Second-order bounds on the π population of C2 in benzamide

Benzamide, C₇H₇NO, has the SMILES NC(=O)c1ccccc1, whose order numbers its heavy atoms. It is held planar, with these (y, z) in Å: N1 (−0.93, −2.65), C2 (0.25, −1.95), O3 (1.33, −2.54), C4 (0.16, −0.45), C5 (−1.03, 0.28), C6 (−1.01, 1.68), C7 (0.21, 2.36), C8 (1.41, 1.64), C9 (1.38, 0.24), H on N1 (−0.87, −3.66), H on N1 (−1.84, −2.22). The other hydrogens lie on the outer bisectors, with C–H = 1.09 Å. Ĥ is the Coulomb Hamiltonian of 8 of its 10 valence π electrons (56 electrons in all are frozen) in 8 orbitals: π₂² π₃² π₄² π₅² of Hartree–Fock (RHF) in 6-31G, and the 4 virtual π combinations closest to the STO-3G space. Its rounded integrals define a finite-basis problem, not the continuum one. Energies are in Eh, with totals counted from E(RHF) = −398.332 Eh. The Fock levels are π₂ −0.506, π₃ −0.407 (59% on N1), π₄ −0.352, π₅ −0.345 (32% each on C6 and C9), π₆ 0.167 (21% on C7), π₇ 0.220, π₈ 0.308 (37% on C2) and π₉ 0.458 (21% on C4). Percentages are uncertified weights of orbitals on atoms and, below, of vectors in excitations i → a of the RHF determinant (only the largest are listed).

ψ is the lowest of 1764 ¹A′ states (in Cs), and A is the π population of C2, the number of electrons in its atomic orbital. Operators are projected on these states. Atomic orbitals are the valence STO-3G functions, projected on all valence π orbitals, inactive ones included, and Löwdin-orthogonalized. Enclose ⟨A⟩ in ψ with a width quadratic in the error of the trial states φ: Ritz vectors in the Hartree–Fock determinant's Krylov spaces. A sharp floor under the second level may be used. Bounds are rounded outwards. Widths are taken from the printed bounds; other table entries, intermediate steps and diagnostics use unrounded values.

As exceptions, shares of the width and ratios quoted in the text come from the printed numbers. The bound s on the sine of φ's angle to ψ is rounded up.

The one-electron matrix of A has the rounded eigenvalues 0 (×7), 0.658, and the frozen electrons add 0.685. Filling the unrounded ones from either end with 4 pairs gives A₋ = 0.68 ≤ A ≤ A₊ = 2. The second ¹A′ level (35% π₅ → π₆), rounded down, is β = 0.159. A verified Cholesky factorization of Ĥ − β plus a rank-one term proves that only ψ lies below it (this step needs the whole matrix, and is not timed below). Let E and a be the means in φ, r = (Ĥ − E)φ, σ = ‖r‖ and f = (A − a)φ. By Temple and Eckart, the sine of φ's angle to ψ is at most s = σ/√(σ² + (β − E)²).

For x ⊥ φ, subtracting [Ĥ, |x⟩⟨φ| − |φ⟩⟨x|] from A leaves ⟨A⟩ unchanged since ψ is an eigenstate (the hypervirial theorem). In φ, the mean becomes a′ = a − 2⟨r, x⟩ and the spread ρ = ‖f − Kx‖, where K is Ĥ − E projected off φ. Splitting ψ along and across φ then puts ⟨A⟩ between a′ ∓ 2sρ + s²(A∓ − a′ ∓ 2σ‖x‖), and solving Kx ≈ f removes the term linear in s.

Krylov 8 has E = −0.0756 and σ = 0.002417, so s = 0.002417/√(0.002417² + 0.2346²) ≈ 0.0104. It has a = 0.785285, ‖f‖ = 0.2530 and ⟨r, f⟩ = −5.37×10⁻⁵. On f, K has mean 0.65454 and root mean square 0.68382, so the best multiple is x = (0.65454/0.68382²) f = 1.40 f, with ρ = 0.2530×√(1 − (0.65454/0.68382)²) ≈ 0.073. With x minimizing ρ among m vectors f, Kf, …:
m | ms | ρ | ‖x‖ | a′ | 2sρ | lower | upper
0 | – | 0.253 | 0 | 0.785285 | 0.00521 | 0.780 | 0.791
1 | 6 | 0.0733 | 0.354 | 0.785436 | 0.00151 | 0.7839 | 0.7871
2 | 20 | 0.0270 | 0.413 | 0.785501 | 0.000556 | 0.7849 | 0.7862
4 | 34 | 0.00856 | 0.429 | 0.785522 | 0.000176 | 0.78533 | 0.78583
8 | 57 | 0.000710 | 0.433 | 0.785547 | 1.46×10⁻⁵ | 0.78552 | 0.78570
16 | 85 | 1.19×10⁻⁵ | 0.433 | 0.785548 | 2.45×10⁻⁷ | 0.78553 | 0.78568

At m = 16 the bounds are 0.785548 − 2.45×10⁻⁷ − 0.000106×(0.106 + 0.0021) and 0.785548 + 2.45×10⁻⁷ + 0.000106×(1.214 + 0.0021). The two terms in ρ are then 0.33% of the width, against 95% at m = 0. The last x is 29% π₂ → π₈, 24% π₂ → π₆ and 11% π₃ → π₈, and its largest contributions to a′ − a are 6.4×10⁻⁵ (π₂ → π₆), 5.0×10⁻⁵ (π₃² → π₆ π₈) and 4.0×10⁻⁵ (π₄ → π₆).

Diagonalization gives 0.7855500, from which these errors are counted. Each row uses the first m within 15% of its best width (before clipping to A's range), and the last column divides its width by 0.0182, the distance from RHF's 0.7674 to the uncertified true 0.7856 (A₋ or A₊ marks a bound no better than that):
φ | dimension | σ | s | error of a | of the last a′ | width at m = 0 | m used | lower | upper | relative width
RHF | 1 | 0.243 | 0.837 | −0.018 | −0.012 | 1.3 | 2 | A₋ | 1.9 | 67
Krylov 2 | 2 | 0.104 | 0.424 | −0.0058 | −0.0018 | 0.53 | 4 | 0.73 | 1.03 | 16
Krylov 4 | 4 | 0.0283 | 0.121 | 0.00015 | −0.00018 | 0.15 | 8 | 0.783 | 0.804 | 1.2
Krylov 6 | 6 | 0.00630 | 0.0269 | −0.00017 | −1.7×10⁻⁵ | 0.029 | 8 | 0.7854 | 0.7865 | 0.060
Krylov 8 | 8 | 0.00242 | 0.0104 | −0.00026 | −2.1×10⁻⁶ | 0.011 | 16 | 0.78553 | 0.78568 | 0.0082
Krylov 12 | 12 | 0.000233 | 0.000992 | −1.2×10⁻⁵ | −1.7×10⁻⁸ | 0.0011 | 16 | 0.7855498 | 0.7855513 | 8.2×10⁻⁵

From Krylov 2 to Krylov 12, s falls 430-fold, the plain width 480-fold and the corrected one 200000-fold. The RHF value, 0.76739425, is first excluded by Krylov 4, and Krylov 12 proves that correlation in this space raises ⟨A⟩ by 0.0181555 to 0.0181571. Of the uncertified shift, 0.0182, changes of occupation (chiefly π₄ −0.077, π₅ −0.079, π₆ +0.070, π₇ +0.079 and π₈ +0.036) supply 0.0266. The other −0.0084 is off-diagonal, A_pq times the density matrix, with its largest terms from π₆–π₈ (2×0.260×(−0.0197) ≈ −0.010), π₂–π₆ (2×0.0742×0.0163 ≈ 0.0024) and π₂–π₈ (2×0.106×0.0114 ≈ 0.0024).